How many s, p, d, f and g electrons does the polonium atom have?

The polonium atom has 84 electrons and a fixed nucleus, with H = Σᵢ(−½∇ᵢ² − 84/rᵢ) + W (continuum, nonrelativistic, atomic units), where W sums 1/rᵢⱼ over 3486 pairs. Let n count the electrons with orbital angular momentum l. Bound ⟨n⟩ in an exact ground state, of energy E.

Bounds are rounded outwards (lower ones down, upper ones up). The gap and percentages come from the printed numbers.

The Hartree–Fock determinant [Xe] 4f¹⁴ 5d¹⁰ 6s² 6p⁴ ³P gives E ≤ −20676. So for any number t, a lower bound L on H + tn gives, in the ground state, t⟨n⟩ ≥ L − E ≥ L + 20676. Smearing the 84 electrons to Gaussians of width s lowers their repulsion, and their difference from a screening charge (charges q shaped like exp(−r²/a²)) has a positive Coulomb energy. Dropping that square gives Onsager's inequality W ≥ Σᵢu(rᵢ) − D, with u(r) = maxₛ[Σq erf(r/√(a² + s²))/r − 1/(√(2π)s)] and D = ΣΣqq′/√(π(a² + a′²)). That leaves independent electrons, whose lowest levels we add up. At t = 0, (q, a) = (3.9, 0.026), (15.8, 0.097), (36.9, 0.31), (25.6, 0.98) gives D ≤ 8134.24 (the unrounded sum of self-energies near 233, 1027, 1752, 267 and cross terms near 692, 522, 115, 2025, 463, 1037). At a few radii, with one term for each Gaussian and the smeared electron's self-energy last, adding the terms as rounded:

r | best s | u(r) | screened charge 84 − ru
0.01 | 0.013 | 146 + 182 + 134 + 29 − 31 = 460 | 79.4
0.03 | 0.017 | 108 + 176 + 134 + 29 − 23 = 424 | 71.3
0.1 | 0.037 | 38.9 + 130.6 + 128.9 + 29.4 − 10.8 = 317.0 | 52.3
0.3 | 0.088 | 13.0 + 52.6 + 99.9 + 28.5 − 4.5 = 189.5 | 27.2
1 | 0.31 | 3.90 + 15.80 + 36.85 + 21.28 − 1.29 = 76.54 | 7.5
3 | 1.2 | 1.30 + 5.26 + 12.29 + 8.48 − 0.33 = 27.00 | 3.0

Lower bounds on the filled levels of −½∇² − 84/r + u are 1s² −3082.46, 2s² −527.58, 2p⁶ −510.39, 3s² −129.17, 3p⁶ −120.53, 3d¹⁰ −103.94, 4s² −30.41, 4p⁶ −26.49, 4d¹⁰ −19.11, 4f¹⁴ −8.99, 5s² −5.95, 5p⁶ −4.53, 5d¹⁰ −2.13, 6s² −1.07, 6p⁴ −0.78, so E ≥ −12905.70 − 8134.24 ≥ −21040. That gap, 364 or 1.8% of the upper bound's size, gets divided by t, so t can't be small, while a large t distorts the atom.

The term tn shifts every level of one l by t, so t > 0 bounds the count from below and t < 0 from above. Each time the screening is refitted and the levels are refilled. An l that the determinant leaves empty is only lowered. The table has the best t tried from a round series, and, if that gives information, a smaller and a larger one.

l | t | L | count
s | 200 | −19898 | ≥ 3.8
s | 500 | −18698 | ≥ 3.9
s | 1000 | −17613 | ≥ 3.0
s | −15 | −21384 | ≤ 47.2
s | −30 | −21879 | ≤ 40.1
s | −70 | −23658 | ≤ 42.6
p | 50 | −20232 | ≥ 8.8
p | 100 | −19632 | ≥ 10.4
p | 200 | −18835 | ≥ 9.2
p | −15 | −21612 | ≤ 62.4
p | −30 | −22318 | ≤ 54.8
p | −70 | −24691 | ≤ 57.4
d | 50 | −20279 | ≥ 7.9
d | 100 | −19779 | ≥ 8.9
d | 200 | −19472 | ≥ 6.0
d | −20 | −21889 | ≤ 60.7
d | −50 | −23587 | ≤ 58.3
d | −100 | −26852 | ≤ 61.8
f | 3000 | −20826 | ≥ −0.1 (no information)
f | −15 | −21525 | ≤ 56.6
f | −30 | −22119 | ≤ 48.1
f | −70 | −24227 | ≤ 50.8
g | −15 | −21275 | ≤ 40.0
g | −30 | −21745 | ≤ 35.7
g | −70 | −23627 | ≤ 42.2

With the s levels raised by 500, (q, a) = (3.7, 0.025), (14.9, 0.093), (35, 0.3), (28.3, 1) gives D ≤ 7786.65 and, per electron, the lower bounds 1s² −2589.71, 2p⁶ −518.14, 3p⁶ −126.97, 3d¹⁰ −110.74, 2s² −35.24, 4p⁶ −30.57, 4d¹⁰ −23.23, 4f¹⁴ −13.21, 5p⁶ −6.18, 5d¹⁰ −3.49, 6p⁶ −1.06, 6d⁶ −0.59, so H + tn ≥ −10910.50 − 7786.65 ≥ −18698. Compared with t = 0, the filling has 2 more in 6p and 6 more in 6d, with 2 fewer in 3s, 2 fewer in 4s, 2 fewer in 5s and 2 fewer in 6s. Hence the s count is ≥ (−18698 + 20676)/500 ≥ 3.9.

With the p levels raised by 100, (q, a) = (3.6, 0.025), (14.1, 0.091), (32.2, 0.27), (32.1, 0.97) gives D ≤ 7738.49 and, per electron, the lower bounds 1s² −3090.89, 2s² −535.19, 2p⁶ −418.21, 3s² −135.81, 3d¹⁰ −110.81, 4s² −35.85, 3p⁶ −27.25, 4d¹⁰ −24.54, 4f¹⁴ −14.42, 5s² −8.28, 5d¹⁰ −3.90, 6s² −1.46, 5f¹⁴ −0.72, 6d² −0.57, so H + tn ≥ −11893.32 − 7738.49 ≥ −19632. Compared with t = 0, the filling has 14 more in 5f and 2 more in 6d, with 6 fewer in 4p, 6 fewer in 5p and 4 fewer in 6p. Hence the p count is ≥ (−19632 + 20676)/100 ≥ 10.4.

With the d levels lowered by 50, (q, a) = (4.7, 0.029), (19.3, 0.11), (27.7, 0.37), (28.9, 1.8) gives D ≤ 6451.30 and, per electron, the lower bounds 1s² −3112.35, 2s² −557.93, 2p⁶ −540.35, 3d¹⁰ −184.51, 3s² −159.45, 3p⁶ −150.84, 4d¹⁰ −93.57, 5d¹⁰ −65.72, 6d¹⁰ −55.51, 4s² −54.58, 7d¹⁰ −51.67, 4p⁶ −50.70, 8d⁸ −50.69, so H + tn ≥ −17135.28 − 6451.30 ≥ −23587. Compared with t = 0, the filling has 10 more in 6d, 10 more in 7d and 8 more in 8d, with 14 fewer in 4f, 2 fewer in 5s, 6 fewer in 5p, 2 fewer in 6s and 4 fewer in 6p. Hence the d count is ≤ (−23587 + 20676)/(−50) ≤ 58.3.

Taking the best rows, and that each count lies between 0 and 84:

l | determinant | certified
s | 2 + 2 + 2 + 2 + 2 + 2 | 3.9 to 40.1
p | 6 + 6 + 6 + 6 + 4 | 10.4 to 54.8
d | 10 + 10 + 10 | 8.9 to 58.3
f | 14 | 0.0 to 48.1
g | 0 | 0.0 to 35.7

The lower bounds account for 23.2 of the 84 electrons, or 28%. The table shows a positive mean count for s, p and d, and leaves that open for f and g.